Grand potential of free fermions on the PtS net with two types of bond at T = 1/2

The infinite PtS net has sites A, B, C and D in each cell (r₁,r₂,r₃). With a bare letter meaning cell 0, the bonds of type 1 are the translates of A–B, A–B(−1,0,0), A–D(0,0,−1) and A–D(−1,0,−1); those of type 2 are the translates of B–C, B–C(0,−1,0), C–D and C–D(0,1,0). Spinless fermions hop with the one-particle matrix h, whose elements are −2 on type 1 and −1 on type 2, at zero chemical potential. With Boltzmann's constant 1, bound W = −T ln 2 − Ω, where Ω is the grand potential per site.

Bounds are rounded outwards (lower ones down, upper ones up), and the gaps between them come from the printed numbers.

Over h's eigenvalues ε, Ω = ⟨ε⟩/2 − T⟨ln 2cosh(ε/2T)⟩. So W is the mean of g(x) = (1/2) ln cosh(√x) over the spectrum of x = h². As a sum of T ln(1 + x/ν²) over Matsubara frequencies ν, g has derivatives of alternating sign. The absolute entries of h map the site weights (5, 4, 3, 4) to (32, 26, 16, 26), at most 13/2 times as much, so x ≤ 169/4.

Summing the squares in a row of hᵏ gives the diagonal of h²ᵏ.
At A, h²: 4×2² = 16; h⁴: 16² + 2×8² + 8×2² = 416; h⁶: 4×52² + 4×16² + 4×4² + 16×2² = 11968; h⁸: 416² + 2×272² + 2×64² + 8×60² + 12×16² + 12×8² + 16×4² = 362112.
At B and D, h²: 2×2² + 2×1² = 10; h⁴: 10² + 8² + 4×4² + 2² + 4×1² = 236; h⁶: 2×52² + 2×16² + 2×14² + 2×8² + 10×4² + 10×2² = 6640; h⁸: 236² + 224² + 4×144² + 44² + 4×32² + 4×24² + 6×16² + 20×8² + 8×4² + 4×2² = 200112.
At C, h²: 4×1² = 4; h⁴: 4² + 10×2² = 56; h⁶: 4×14² + 4×8² + 16×4² + 4×2² = 1312; h⁸: 8×60² + 56² + 2×32² + 12×16² + 12×8² + 18×4² = 38112.

For k = 0, 1, …, the moments mₖ = ⟨xᵏ⟩ begin 1, 10, 236, 6640, 200112, 6260800, 200839808, 6565588480. The means of (169/4 − x)xᵏ begin 129/4, 373/2, 3331, 80428, 2193932, 63678992.

A Gauss, Radau or Lobatto rule replaces the spectrum by a few weighted nodes with the same moments up to order K, fixing none, one or both ends of x's range as nodes. The others are the roots of a polynomial that is orthogonal under the weight which vanishes at those ends. The rule integrates a Hermite interpolant of g, whose remainder has one sign, so rules with a node at 0 give lower bounds and the others upper bounds.
K = 1: Lobatto gives (129/169) g(0) + (40/169) g(169/4), so W ≥ 0.687.
   Gauss gives g(10), so W ≤ 1.236.
K = 2: Radau gives (34/59) g(0) + (25/59) g(118/5), so W ≥ 0.882.
   Radau gives 0.88436 g(746/129) + 0.11564 g(169/4) ≈ 0.7604 + 0.3358, so W ≤ 1.097.
K = 3: Lobatto gives 0.5162 g(0) + 0.4281 g(6662/373) + 0.05570 g(169/4) ≈ 0 + 0.756 + 0.162, so W ≥ 0.918.
   Gauss, from the roots of 17x² − 535x + 1338, gives 0.7207 g(2.739) + 0.2793 g(28.73) ≈ 0.360 + 0.652, so W ≤ 1.012.
K = 4: Radau, from the roots of 669x² − 27130x + 196052, gives 0.4215 g(0) + 0.3688 g(9.410) + 0.2097 g(31.14) ≈ 0 + 0.438 + 0.512, so W ≥ 0.950.
   Radau, from the roots of 145285x² − 3945143x + 7808522, gives 0.67637 g(2.1494) + 0.29731 g(25.005) + 0.02632 g(169/4) ≈ 0.2790 + 0.6403 + 0.0764, so W ≤ 0.996.
K = 5: Lobatto, from the roots of x² − 36.182x + 214.98, gives 0.3871 g(0) + 0.3658 g(7.494) + 0.23447 g(28.688) + 0.01260 g(169/4) ≈ 0 + 0.37468 + 0.54667 + 0.03658, so W ≥ 0.957.
   Gauss, from the roots of 20659x³ − 1032250x² + 12174072x − 15305480, gives 0.5976 g(1.424) + 0.2384 g(15.97) + 0.1640 g(32.57) ≈ 0.176 + 0.394 + 0.411, so W ≤ 0.981.

Gaps are relative to the last row's midpoint, W ≈ 0.969, and some odd K are skipped.
K | W ≥ | W ≤ | gap/W
6 | 0.964 | 0.977 | 1.3%
7 | 0.9659 | 0.9724 | 0.67%
8 | 0.9674 | 0.9711 | 0.38%
10 | 0.9686 | 0.9698 | 0.12%
12 | 0.96897 | 0.96934 | 0.038%
14 | 0.96907 | 0.96920 | 0.013%
These rules and 14 exact moments took 0.5 s. The high-temperature series begins 5/2 − 59/6 + 664/9 − 70873/105 ≈ −608.5, with growing terms. Over a range of T, K = 8 gives:
T | W ≥ | W ≤
2 | 0.517908 | 0.517909
1 | 0.769889 | 0.769971
1/2 | 0.9674 | 0.9711
1/4 | 1.085 | 1.108
1/8 | 1.146 | 1.190

Now reverse the hopping's sign on the C–D(0,1,0) bonds.
At A, h²: 4×2² = 16; h⁴: 16² + 2×8² + 8×2² = 416; h⁶: 4×52² + 4×16² + 16×2² = 11904.
At B and D, h²: 2×2² + 2×1² = 10; h⁴: 10² + 8² + 4×4² + 4×1² = 232; h⁶: 2×52² + 2×16² + 2×12² + 2×8² + 8×4² + 8×2² = 6496.
At C, h²: 4×1² = 4; h⁴: 4² + 8×2² = 48; h⁶: 4×12² + 4×8² + 16×4² = 1088.
The moments become 1, 10, 232, 6496, 193536, 5950720, …, first differing at m₂. With the same K for both models, it takes K = 6 to prove that this lowers Ω, by W ≥ 0.986 against the old bound, W ≤ 0.977.